The best shape of cluster for the ionic Hubbard model on the lonsdaleite lattice at n = 1

Spin-½ electrons move on an infinite three-dimensional lattice with sites A, B, C and D in each cell. Each cell's bonds, with the far end's cell offset in brackets, are of two types:
  α: A–B, C–D
  β: B–C, C–B(1,0,0), C–B(0,1,0), D–A(0,0,1), D–A(1,0,1), D–A(0,1,1)
Each site has four bonds.

  H = −Σ_bonds t T_ij + Σ_sites [(U/2) q_i² + ε q_i],

with T_ij = Σ_σ (c†_iσ c_jσ + h.c.) and q_i = n_i − 1. Here t = 1 and U = 2; ε = −1 on A and C; ε = 1 on B and D. There is n = 1 electron per site, and e is the ground-state energy per site.

Which of these clusters of four sites gives the highest lower bound on e? Sites are named by position, so B100 is site B of cell (1,0,0).
  (a) A000 B000 C000 D000
  (b) A000 B000 C000 B010
  (c) C000 D000 B010 C010
  (d) B000 C000 D000 A001
  (e) B000 C000 D000 B010
  (f) C000 D000 A001 A011

Bounds are rounded outwards (lower ones down, upper ones up), and a tiny safety margin can shift even round values. Gaps come from the printed numbers.

Averaging a ground state over the lattice's symmetries keeps its energy and gives equivalent terms equal means. The equivalent sites are A ~ C and B ~ D. So if a cluster operator h has the same total coefficient, for each type of term, as one cell of H − μ Σ q_i, then 4e = ⟨h⟩, which is at least the lowest level λ of h over all sectors of particle number and Sᶻ. Each bound has its own best μ, and a cluster's means refer to a mixture of the lowest states of h with the right density. A cell has two α bonds and six β bonds, so with the sites numbered as listed, equal weights are:
cluster | bonds | shape | weight of a bond (α, β) | of a site (A, B)
(a) | α 12 34, β 23 | path | 1, 6 | 1, 1
(b) | α 12, β 23 34 | path | 2, 3 | 1, 1
(c) | α 12, β 13 34 | path | 2, 3 | 1, 1
(d) | α 23, β 12 34 | path | 2, 3 | 1, 1
(e) | α 23, β 12 24 | star | 2, 3 | 2, 2/3
(f) | α 12, β 23 24 | star | 2, 3 | 2/3, 2

Upper bounds come from trial states. Uncorrelated sites, filled at random so as to minimize just the on-site terms, have energy 0. A Hartree–Fock state with no appreciable local spins and about equal densities on equivalent sites gives e ≤ −1.5028. Separate rods holding 3/4 of the bonds, in matrix-product states of bond dimension 50, give e ≤ −1.2116. A gap is the distance from a lower bound to −1.5028, relative to the energy 1.5028 gained over the uncorrelated sites.

Each bound is at its best μ. N lists the particle numbers in one optimal mixture, with uncertified probabilities.
cluster | equal weights | optimized weights | gap | N | seconds
(a) | −2.9335 | −2.8120 | 87% | 4 | 0.1
(b) | −2.5997 | −2.4852 | 65% | 4 | 0.1
(c) | −2.5997 | −2.4852 | 65% | 4 | 0.1
(d) | −2.8207 | −2.8119 | 87% | 4 | <0.1
(e) | −2.0787 | −2.0635 | 37% | 3 (0.48), 4 (0.52) | 0.1
(f) | −2.0787 | −2.0635 | 37% | 4 (0.52), 5 (0.48) | 0.1

Clusters (e) and (f) tie for best either way. Reweighting helps (a) most, by 0.1215.

The weights of (a), at μ = 0, round to
  h = −T_12 − T_34 − 6 T_23 + 0.05 q_1² + 1.95 q_3² + 1.95 q_2² + 0.05 q_4² − 0.01 q_1 − 1.99 q_3 + 1.99 q_2 + 0.01 q_4.
With 0, 1, 2, … electrons the lowest levels are about 4.00, −4.39, −10.89, −11.09, −11.248, −11.09, −10.89, −4.39, 4.00. The proved minimum gives e ≥ −11.2478/4 ≥ −2.8120.

For (e), at μ = 0.29, h is the sum over rows of the coefficient times the average of the operators.
operators | equal share | mean at equal shares (uncertified) | optimized coefficient, rounded
q_i² on B and D, total 2:
  q_1², q_4² | 2/3 | 0.47 | 1.99
  q_3² | 1/3 | 0.14 | 0.01
q_i on B and D, total 1.42:
  q_1, q_4 | 2/3 | −0.33 | 1.42
  q_3 | 1/3 | −0.05 | 0
The terms that leave no choice add −2 T_23 − 6(T_12 + T_24)/2 + 2 q_2² − 2.58 q_2.
The levels are about 5.16, −2.42, −8.242, −8.253, −8.255, −8.07, −6.91, −2.41, 2.84. The proved minimum gives e ≥ −8.2554/4 ≥ −2.0639. A separate certificate, not shown, has less rounded coefficients, and its own minimum over all particle numbers gives −2.0635. Equal weights let ⟨q_1²⟩ exceed ⟨q_3²⟩ by 0.33, and the optimum brings both to about 0.38.

The gap 0.5607 of (e) splits among the terms of H by the difference of their uncertified means:
term | coefficient per site | mean in the bound | in the best trial state | part of the gap
T_ij on α bonds | −0.5 | 0.8652 | 0.8467 | 0.009
T_ij on β bonds | −1.5 | 1.2126 | 0.8447 | 0.552
q_i² on A and C | 0.5 | 0.4761 | 0.5751 | 0.050
q_i² on B and D | 0.5 | 0.3823 | 0.5751 | 0.096
q_i on A and C | −0.5 | 0.2412 | 0.3876 | −0.073
q_i on B and D | 0.5 | −0.2412 | −0.3876 | −0.073

Two shapes can share H, each adding its own λ. Pairing (e) with (f) gives −2.0339, and pairing it with (a), (b), (c) or (d) gains nothing at this precision.

Result: −2.0339 ≤ e ≤ −1.5028, a gap of 35%. The lower bound comes from pairing (e) with (f), by a separate certificate that is not shown.

With U set to zero, the optimized bounds become (a) −3.3167, (b) −3.0001, (c) −3.0001, (d) −3.3167, (e) −2.5496 and (f) −2.5496, so the lead is unchanged.